Delsarte–Yudin and Cohn–Woo three-point bounds for 7 particles on the sphere S³ with the Gaussian core exp(−r²)

N = 7 classical particles lie on the unit sphere in ℝ⁴, and r is the chord between two. The energy E sums exp(−r²) over all 21 pairs, and E₀ is its minimum.

Bounds are rounded outwards (lower ones down, upper ones up). The percentages that pairs and triples leave or close come from the printed bounds.

With t = x·y = 1 − r²/2, a pair has f(t) = exp(2t − 2). The zonal polynomials of S³ are P₁ = t, P₂ = (4t² − 1)/3, P₃ = 2t³ − t, P₄ = (16t⁴ − 12t² + 1)/5, … By the addition theorem, each structure factor S_k = 1 + (2/7) Σ_pairs P_k(t) is a sum of squares. For h = Σ c_k P_k,
E = 24.5 c₀ − 3.5 h(1) + Σ_pairs (f − h) + 3.5 Σ_(k≥1) c_k S_k,
so E₀ ≥ 24.5 c₀ − 3.5 h(1) if h ≤ f and c₁, c₂, … ≥ 0.

Where should h touch f? The uniform moments are ⟨t^j⟩ = 0, 1/4, 0, … If S₁ to S_m vanished, a particle's 6 partners would have Σ t^j = 7⟨t^j⟩ − 1 = −1, 3/4, −1, … up to j = m. Rule m, the Gauss or Radau quadrature for these sums, puts w partners at each root t of a polynomial. As f's derivatives are nonnegative, its Hermite interpolant there is an h ≤ f. Each has c_k ≥ 0, and proves E₀ ≥ 3.5 Σ w f. The last column is the rule's own 1 + Σ w P_(m+1)(t), which no real configuration can make negative. All entries are calculated from the unrounded t and w.
m | polynomial | t (w) | f(t) | lower bound | S_(m+1)
1 | 6t + 1 | −1/6 (6) | 0.09697 | 2.036 | −0.78
2 | (t + 1)(20t + 1) | −1 (0.74), −1/20 (5.26) | 0.01832, 0.1225 | 2.3030 | 0.53
At m = 3, 8t² + 12t + 1 has a root outside (−1, 1). Rule 2 has S₄ = 2.8, S₅ = 0.0035, S₆ = 1.0, S₇ = 0.52, S₈ = 2.3, and nothing negative up to k = 14, so by duality those degrees add nothing.

For an explicit h of degree 2, round the nodes to −1, 0, 0 (doubled where h is tangent). Calculated unrounded and shown to 5 decimals, f's divided differences are
order 0: 0.01832, 0.13534, 0.13534
order 1: 0.11702, 0.27067
order 2: 0.15365
h = 0.01832 + 0.11702(t + 1) + 0.15365(t + 1)t
= 0.13534 + 0.27067t + 0.15365t²
= 0.17375 + 0.27067 P₁ + 0.11524 P₂.
Here f − h = (t + 1)t² f⁽³⁾(ξ)/6 ≥ 0, h(1) = 0.55966 and E₀ ≥ 2.298.

Could real particles follow rule 2? Call its shells A, B. The polynomials ℓ_a = Σ ℓ_ak P_k that are 1 on shell a and 0 on the others are −0.0526 − 1.0526 P₁, 1.0526 + 1.0526 P₁. Sums of their products would be uniform averages, so a pair in shell c, at t, would carry 7 Σ ℓ_ak ℓ_bk P_k(t)/n_k − ℓ_a(1)δ_bc − ℓ_b(1)δ_ac triangles with the other sides a and b, where n_k = 1, 4 counts harmonics. The table uses the unrounded t and ℓ.
ab on c | Gram determinant | count
AA on A | −4 | 0.291
AB on A | −1.103 | −0.554
BB on A | −0.01 | 5.817
AA on B | −1.103 | −0.078
AB on B | −0.01 | 0.814
BB on B | 0.992 | 3.449
The count is negative for AB on A and AA on B. The count is positive, although a negative determinant forbids the triangle, for AA on A, BB on A and AB on B.

For three distinct particles x, y, z let u = x·y, v = x·z, p = y·z − uv and q = (1 − u²)(1 − v²). The zonal polynomials of the azimuths about x become Q₀ = 1, Q₁ = p, Q₂ = (3p² − q)/2, Q₃ = (5p³ − 3pq)/2, Q₄ = (35p⁴ − 30p²q + 3q²)/8, Q₅ = (63p⁵ − 70p³q + 15pq²)/8, … Averaged over triples, M_k[i, j] = 5⟨u^i v^j Q_k⟩ + ⟨u^(i+j) (1 − u²)^k⟩ is positive semidefinite, by the same addition theorem, and the Gram determinant requires q ≥ p². A semidefinite program adds this up to total degree D, and interval arithmetic verifies its bound.
D | moments | nearest shells t (w) with w > 0.06, uncertified | lower bound | seconds
4 | 10 | −1 (0.7), −0.14 (2.1), 0.01 (3.1) | 2.3260 | 0.09
6 | 22 | −0.92 (0.9), −0.17 (1.1), 5×10⁻⁵ (4) | 2.3381 | 0.3
8 | 40 | −1 (0.5), −0.5 (0.9), 0 (4.5) | 2.34643 | 0.6
10 | 66 | −1 (0.5), −0.5 (0.9), 0 (4.5) | 2.34644 | 0.7
12 | 101 | −1 (0.5), −0.5 (0.9), 0 (4.5) | no gain | 0.6

The best of 1000 numerical descents has, numerically, 2 kinds of site (4 + 3). Its pairs lie at t = −1 (×2), −1/2 (×3), 0 (×16), where f = 0.01832, 0.04979, 0.1353. Its verified energy gives 2.34644 ≤ E₀ ≤ 2.35136. Random positions average 4.521, so the correlation energy (the amount that the upper bound saves) is 2.170. Pairs alone leave 2.2% of the correlation energy. Triples close 47.6% of that at D = 4, 72.6% at D = 6, 89.8% at D = 8, 89.8% at D = 10 and 89.8% at D = 12, leaving 0.23%.

At D = 6 the gain over pairs (uncertified) falls to 22% without M₁ and 30% without M₂. It stays above 95% without any one of q ≥ p², M₀ and M₃. At D = 12, S₁ to S₄ are 0, 0.030, 0.68, 2.3 in the relaxed optimum (where 0 means under 10⁻⁴) and 0, 0.048, 0.64, 2.3 in the trial. On the trial, the certificate's slack comes from M₂ (over 99%) and smaller terms (under 1%). No pair's slack can exceed the gap, so interval bounds on it show that a ground state has every r ≥ 1.18.